Which solvable potential comes closest to the smeared Cornell potential for bottom–charm mesons?

In the continuum in three dimensions, H = −0.4∇² + V(r), in GeV and GeV⁻¹, for a reduced mass of 1.25, with V(r) = −0.6 erf(2r)/r + 0.18r. With n radial nodes, bound the levels (n = 0, ℓ = 1), (n = 1, ℓ = 0), (n = 0, ℓ = 2) and (n = 2, ℓ = 0) by pointwise comparison with solvable potentials. Errors, in brackets, are relative to the kinetic energy.

Bounds are rounded outwards (lower ones down, upper ones up). Errors and the gap come from the printed numbers.

Let U be V plus the centrifugal term. If U − W ≥ c everywhere, min–max puts each level above c plus W's level, and U − W ≤ c puts it below. Each c is proved in interval arithmetic, for rounded parameters. Only some of the forms tried are listed. On each side the last is the best, leaving aside any that barely improves on a simpler one. Errors are measured from the middle of the node count's interval.

For n = 0, ℓ = 1, U = −0.6 erf(2r)/r + 0.18r + 0.8/r², and a validated node count gives 0.53318 < E < 0.53319, with a kinetic energy near 0.363.
- The Coulomb form, W = 0.4[s(s − 1)/r² − b/r], has the level 0.4[−b²/(2n + 2s)²]. With s = 2 and b = 3.64: W = 0.8/r² − 1.456/r and U − W ≥ 0.785, tightest at r ≈ 2.2. Adding 0.4[−(3.64/4)²] ≈ −0.3312 gives E ≥ 0.453 (22%).
- The Pöschl–Teller form, W = 0.4[α²s(s − 1)/sinh²(αr) − α²b(b + 1) sech²(αr)], has the level 0.4[−α²(b − s − 2n)²] if b > s + 2n. With α = 0.28, s = 1.64 and b = 5.44: W = 0.032915456/sinh²(0.28r) − 1.098653696 sech²(0.28r) and U − W ≥ 0.973, tightest at r ≈ 1.3 and 3.2. Adding 0.4[−(0.28·3.8)²] ≈ −0.4528 gives E ≥ 0.520 (3.6%).
- From below, the search found no gain from moving s away from 2 in the Coulomb form.
- The oscillator form, W = 0.4[s(s − 1)/r² + b²r²], has the level 0.4[b(4n + 2s + 1)]. With s = 2 and b = 0.355: W = 0.8/r² + 0.05041r² and U − W ≤ −0.1034, tightest at r ≈ 2.6. Adding 0.4[0.355·5] ≈ 0.7100 gives E ≤ 0.607 (20%).
- The trigonometric Rosen–Morse form, W = 0.4[s(s − 1)α²/sin²(αr) − bα cot(αr)], has the level 0.4[−b²/(2n + 2s)² + α²(n + s)²] inside a wall at π/α. With α = 0.4, s = 2.3 and b = 3.4: W = 0.19136/sin²(0.4r) − 0.544 cot(0.4r) and U − W ≤ 0.42119, tightest at r ≈ 1.4 and 3.3. Adding 0.4[0.92² − (3.4/4.6)²] ≈ 0.12003 gives E ≤ 0.5413 (2.2%).
- From above, the search found no gain from moving s away from 2 in the oscillator form.
The gap is 5.9%. This is how far the two best curves lie from U:
r | 0.92 | 1.6 | 2.4 | 3.5 | 4.6
probability inside r | 2% | 16% | 49% | 86% | 98%
Pöschl–Teller, below | 0.0353 | 0.0037 | 0.0060 | 0.0014 | 0.0394
trigonometric Rosen–Morse, above | 0.0242 | 0.0016 | 0.0046 | 0.0005 | 0.0418

For n = 1, ℓ = 0, U = −0.6 erf(2r)/r + 0.18r, and a validated node count gives 0.6954 < E < 0.6955, with a kinetic energy near 0.402.
- Coulomb, with s = 1 and b = 3.65: W = −1.46/r and U − W ≥ 0.7868, tightest at r ≈ 2.2. Adding 0.4[−(3.65/4)²] ≈ −0.3331 gives E ≥ 0.453 (60%).
- Pöschl–Teller, with α = 0.4, s = 0.84 and b = 4.48: W = −0.0086016/sinh²(0.4r) − 1.5712256 sech²(0.4r) and U − W ≥ 0.7997, tightest at r ≈ 0.48 and 3.6. Adding 0.4[−(0.4·1.64)²] ≈ −0.1721 gives E ≥ 0.627 (17%).
- Oscillator, with s = 1 and b = 0.284: W = 0.0322624r² and U − W ≤ 0.0635, tightest at r ≈ 3.5. Adding 0.4[0.284·7] ≈ 0.7952 gives E ≤ 0.859 (41%).
- Trigonometric Rosen–Morse, with α = 0.42, s = 1.43 and b = 3.02: W = 0.043387344/sin²(0.42r) − 0.50736 cot(0.42r) and U − W ≤ 0.4706, tightest at r ≈ 0.62 and 4.0. Adding 0.4[1.0206² − (3.02/4.86)²] ≈ 0.2622 gives E ≤ 0.733 (9.3%).

For n = 0, ℓ = 2, U = −0.6 erf(2r)/r + 0.18r + 2.4/r², and a validated node count gives 0.81042 < E < 0.81043, with a kinetic energy near 0.402.
- Coulomb, with s = 3 and b = 5.8: W = 2.4/r² − 2.32/r and U − W ≥ 1.1128, tightest at r ≈ 3.1. Adding 0.4[−(5.8/6)²] ≈ −0.3738 gives E ≥ 0.739 (18%).
- Pöschl–Teller, with α = 0.18, s = 2.6 and b = 9.98: W = 0.0539136/sinh²(0.18r) − 1.420161984 sech²(0.18r) and U − W ≥ 1.51158, tightest at r ≈ 2.2 and 4.2. Adding 0.4[−(0.18·7.38)²] ≈ −0.70586 gives E ≥ 0.8057 (1.2%).
- Oscillator, with s = 3 and b = 0.288: W = 2.4/r² + 0.0331776r² and U − W ≤ 0.0523, tightest at r ≈ 3.5. Adding 0.4[0.288·7] ≈ 0.8064 gives E ≤ 0.859 (12%).
- Trigonometric Rosen–Morse, with α = 0.3, s = 3.55 and b = 5.49: W = 0.32589/sin²(0.3r) − 0.6588 cot(0.3r) and U − W ≤ 0.60131, tightest at r ≈ 2.1 and 4.2. Adding 0.4[1.065² − (5.49/7.1)²] ≈ 0.21453 gives E ≤ 0.8159 (1.4%).

For n = 2, ℓ = 0, U = −0.6 erf(2r)/r + 0.18r, and a validated node count gives 1.0902 < E < 1.0903, with a kinetic energy near 0.493.
- Pöschl–Teller, with α = 0.27, s = 0.79 and b = 7.65: W = −0.004837644/sinh²(0.27r) − 1.9295901 sech²(0.27r) and U − W ≥ 1.236, tightest at r ≈ 0.50 and 5.2. Adding 0.4[−(0.27·2.86)²] ≈ −0.2385 gives E ≥ 0.997 (19%).
- Oscillator, with s = 1 and b = 0.229: W = 0.0209764r² and U − W ≤ 0.256, tightest at r ≈ 4.9. Adding 0.4[0.229·11] ≈ 1.0076 gives E ≤ 1.264 (35%).
- Trigonometric Rosen–Morse, with α = 0.34, s = 1.56 and b = 3.74: W = 0.040395264/sin²(0.34r) − 0.50864 cot(0.34r) and U − W ≤ 0.6798, tightest at r ≈ 0.70 and 5.5. Adding 0.4[1.2104² − (3.74/7.12)²] ≈ 0.4757 gives E ≤ 1.156 (13%).

By these comparisons, the step from (n = 0, ℓ = 1) up to (n = 1, ℓ = 0) is between 0.08 and 0.22, which proves their order.